H at 8 bohr from a hard wall, in a magnetic field of 0.08, m = −1: a two-sided bound from Temple's inequality, and the terms that raise the lower bound

An electron moves at distance r from a nucleus of charge 1 fixed at the origin. A magnetic field of strength 0.08 is parallel to z. In the symmetric gauge, and with spin left out, it adds 0.08²/8 times the squared distance from the axis, and 0.08/2 times the angular momentum about it. A hard wall confines it to z ≥ −8. E is the lowest level with angular momentum −1 about the z axis. In atomic units
  H = −∇²/2 + V, with V = −1/r + (r² − z²)/1250 − 1/25.
The task is to bound E from both sides, without a basis set. Proved bounds are rounded outwards at each step, starting from unrounded values. The window and the final percentages come from the printed energies, and a number after “at most” is rounded up.

The configurations are |z| ≤ r with z ≥ −8. The lowest state is unique and has no nodes beyond those that its symmetry forces, so it is χ times a function of r and z, where χ = x − iy. As ∇²χ = 0, ∇²(χf) = χΔf, where Δf = ∇²f + 2∇χ·∇f/χ. Then
  |∇r|² = 1, |∇z|² = 1, ∇r·∇z = z/r, Δr = 4/r, Δz = 0.

Let E₁ be the next level among states of this form, or the start of their continuum if there is none. On these states (H − E)(H − E₁) ≥ 0, as no level lies between. For a trial state with mean ⟨H⟩ < E₁ and variance σ² = ⟨H²⟩ − ⟨H⟩², that gives
  ⟨H⟩ − σ²/(E₁ − ⟨H⟩) ≤ E ≤ ⟨H⟩ (Temple's inequality).
E₁ may be replaced by a proved lower bound that is still above ⟨H⟩, but not by a variational estimate, which is too high. So first bound E₁ from below.

Leaving out the wall can only lower each level. Share the kinetic energy between K = −κ∇²/2 − 1/r and L = −η²∇²/2 + (r² − z²)/1250 − 1/25, with κ + η² = 1.
Take K first. This is hydrogen-like, with levels −1/(2κn²), and among all states with this angular momentum about the axis there is one with n = 2 below those with n = 3. So its two lowest levels are at least K₀ = −1/(8κ) and K₁ = −1/(18κ).
Now take L. This is an oscillator with frequencies 0.04η across the axis and 0 along it, whose potential is lowest at −0.04. Motion along the axis is free, so the spectrum is continuous from its lowest point. So its two lowest levels are at least L₀ = 0.08η − 0.04 and L₁ = 0.08η − 0.04.
By Weyl's inequality, E₁ is at least K₁ + L₀ and at least K₀ + L₁. Scan η from 0 to 0.95 in steps of 0.05. Some of the results, including the best, are:
  η | K₁ + L₀ | K₀ + L₁
  0 | −0.0956 | −0.1650
  0.3 | −0.0771 | −0.1534
  0.6 | −0.0789 | −0.1874
  0.9 | −0.2604 | −0.6259
  0.45 | −0.0737 | −0.1608
The best is η = 0.45, which proves E₁ ≥ −0.0737.

So use E₁ ≥ −0.0737. Now take ψ = χwP exp(−S), where w = 8 + z vanishes on the wall. For any function g,
  H(χg exp(−S)) = χ(Wg + ∇S·∇g − Δg/2) exp(−S), with W = V + ΔS/2 − |∇S|²/2.
The variance is the mean square of Hψ/ψ − ⟨H⟩, the deviation of the local energy. Each round shows how much of it lies in a few regions, but chooses its term by scanning a fixed list of 16 terms for P and 3 for S, with S limited to three terms in all. A constant in a denominator is tried at two values, and the better is used. Terms are ranked by the lower bound that they give. The best term, one of the next four, the one with the lowest ⟨H⟩ and a few drawn at random are shortlisted and optimized more thoroughly, and the best of them is kept. A large variational calculation, which is no part of the proof, is done first to set the regions and the constants, to measure gains and to judge when to stop.
The tables below are only computed. Those of the shortlists use unrounded values, and leave out near-ties with the best. For each state that is kept, P is optimized again after S is rounded, and ⟨H⟩ and σ² are enclosed by quadrature with rigorous error bounds.

Start with S = 0.52r and P = 1.
Then ⟨H⟩ ≈ −0.13968 and σ² ≤ 9.32×10⁻⁴. Temple's correction is at most 9.32×10⁻⁴/0.0659 ≤ 0.0142, which proves −0.1539 ≤ E ≤ −0.1396.

Round 1. Of four regions, which may overlap, those with the most variance are:
  region | probability | share of σ² | mean deviation there
  r > 7.2 | 15% | 28% | 0.029
  z < −2.9 | 2% | 23% | −0.087
  z > 3.2 | 18% | 16% | 0.024
With all the parameters optimized again for each shortlisted term:
  term | its coefficient | ⟨H⟩ | σ² | lower bound
  z in P | −0.062 | −0.14443 | 5.50×10⁻⁴ | −0.1522
  r in P | −0.056 | −0.14057 | 8.28×10⁻⁴ | −0.1530
  r² − z² in S | 0.0057 | −0.14034 | 7.95×10⁻⁴ | −0.1523
  z in S | 0.11 | −0.14605 | 3.75×10⁻⁴ | −0.1512
  1/(10 + r) in P | −4.8 | −0.14064 | 8.42×10⁻⁴ | −0.1532
  1/(10 + r − z) in P | −4.6 | −0.14320 | 6.10×10⁻⁴ | −0.1520
Keep z in S. Rounded, S = 0.52r + 0.1z and P = 1.
Then ⟨H⟩ ≈ −0.145807 and σ² ≤ 3.94×10⁻⁴. Temple's correction is at most 3.94×10⁻⁴/0.0721 ≤ 0.00547, which proves −0.15128 ≤ E ≤ −0.14580.

Round 2. Of four regions, which may overlap, those with the most variance are:
  region | probability | share of σ² | mean deviation there
  r > 7.2 | 12% | 54% | 0.026
  z < −2.9 | 5% | 35% | −0.031
  z > 3.2 | 8% | 10% | −0.003
With all the parameters optimized again for each shortlisted term:
  term | its coefficient | ⟨H⟩ | σ² | lower bound
  z³ in P | −0.00096 | −0.145987 | 3.69×10⁻⁴ | −0.15109
  1/(10 + r + z) in P | no gain (meaning under about 1% of what is left to gain)
  r in P | −0.062 | −0.146847 | 2.56×10⁻⁴ | −0.15035
  r² − z² in S | 0.0094 | −0.147876 | 6.63×10⁻⁵ | −0.14877
  r²z² in P | 0.000043 | −0.146100 | 3.63×10⁻⁴ | −0.15111
Keep r² − z² in S. Rounded, S = 0.48r + 0.12z + 0.0095(r² − z²) and P = 1.
Then ⟨H⟩ ≈ −0.1479096 and σ² ≤ 6.42×10⁻⁵. Temple's correction is at most 6.42×10⁻⁵/0.0742 ≤ 8.66×10⁻⁴, which proves −0.148776 ≤ E ≤ −0.147909.

Round 3. Of four regions, which may overlap, those with the most variance are:
  region | probability | share of σ² | mean deviation there
  r < 2.1 | 8% | 6% | −0.0005
  r > 7.2 | 7% | 54% | −0.005
  z < −2.9 | 7% | 84% | −0.015
With all the parameters optimized again for each shortlisted term:
  term | its coefficient | ⟨H⟩ | σ² | lower bound
  r²z² in P | 0.000072 | −0.147918 | 4.91×10⁻⁵ | −0.14858
  1/(10 + r − z) in P | 6.1 | −0.148013 | 5.04×10⁻⁵ | −0.14869
  1/(10 + r) in P | 80000 | −0.147974 | 4.66×10⁻⁵ | −0.14860
  r in P | no gain
  1/(10 + r + z) in P | 4.9 | −0.147785 | 6.72×10⁻⁵ | −0.14869
  r³ in P | 0.00043 | −0.147939 | 5.29×10⁻⁵ | −0.14865
  rz² in P | 0.00078 | −0.147939 | 4.33×10⁻⁵ | −0.14852
Keep rz² in P, although 1/(10 + r − z) in P gives a lower ⟨H⟩. Rounded, S = 0.486r + 0.12z + 0.0085(r² − z²) and P = 1 + 0.0008rz².
Then ⟨H⟩ ≈ −0.1479289 and σ² ≤ 4.41×10⁻⁵. Temple's correction is at most 4.41×10⁻⁵/0.0742 ≤ 5.95×10⁻⁴, which proves −0.148524 ≤ E ≤ −0.147928.

Round 4. Of four regions, which may overlap, those with the most variance are:
  region | probability | share of σ² | mean deviation there
  r > 7.2 | 9% | 69% | 0.006
  z < −2.9 | 7% | 54% | −0.005
  z > 3.2 | 9% | 35% | 0.009
With all the parameters optimized again for each shortlisted term:
  term | its coefficient | ⟨H⟩ | σ² | lower bound
  z⁴ in P | 0.000058 | −0.1479216 | 4.21×10⁻⁵ | −0.148489
  1/(50 + r²) in P | −8.6 | −0.1479638 | 3.87×10⁻⁵ | −0.148485
  rz in P | no gain
  z/(10 + r) in P | 0.49 | −0.1480510 | 2.94×10⁻⁵ | −0.148446
  z³/r in P | −0.0031 | −0.1480483 | 2.85×10⁻⁵ | −0.148432
  z³ in P | −0.00075 | −0.1480999 | 1.81×10⁻⁵ | −0.148343
Keep z³ in P. Rounded, S = 0.486r + 0.123z + 0.0087(r² − z²) and P = 1 + 0.0007rz² − 0.0008z³.
Then ⟨H⟩ ≈ −0.1480951 and σ² ≤ 1.86×10⁻⁵. Temple's correction is at most 1.86×10⁻⁵/0.0743 ≤ 2.51×10⁻⁴, which proves −0.148347 ≤ E ≤ −0.148095.

Round 5. Of four regions, which may overlap, those with the most variance are:
  region | probability | share of σ² | mean deviation there
  r > 7.2 | 8% | 67% | 0.002
  z < −2.9 | 8% | 63% | 0.002
  z > 3.2 | 7% | 14% | −0.0027
With all the parameters optimized again for each shortlisted term:
  term | its coefficient | ⟨H⟩ | σ² | lower bound
  1/(10 + r) in P | −220 | −0.1481006 | 1.33×10⁻⁵ | −0.148280
  1/(2 + r + z) in P | 0.051 | −0.1481040 | 1.68×10⁻⁵ | −0.148329
  z⁴ in P | 0.000070 | −0.1480983 | 1.44×10⁻⁵ | −0.148292
  1/(50 + r²) in P | −8.3 | −0.1481139 | 1.45×10⁻⁵ | −0.148309
  z³/r in P | 0.0016 | −0.1480952 | 1.79×10⁻⁵ | −0.148335
Keep 1/(10 + r) in P, although 1/(50 + r²) in P gives a lower ⟨H⟩. Rounded, S = 0.4r + 0.124z + 0.011(r² − z²) and P = 1 + 0.004rz² − 0.007z³ + 150/(10 + r).
Then ⟨H⟩ ≈ −0.1480969 and σ² ≤ 1.38×10⁻⁵. Temple's correction is at most 1.38×10⁻⁵/0.0743 ≤ 1.86×10⁻⁴, which proves −0.148283 ≤ E ≤ −0.148096.
Only five rounds were planned, so stop here.

The window is 1.9×10⁻⁴ wide. The large variational calculation gives E ≈ −0.148138 and E₁ ≤ −0.0538 (computed). So 78% of the window lies below E, and a better bound on E₁ could cut Temple's correction by at most 22%.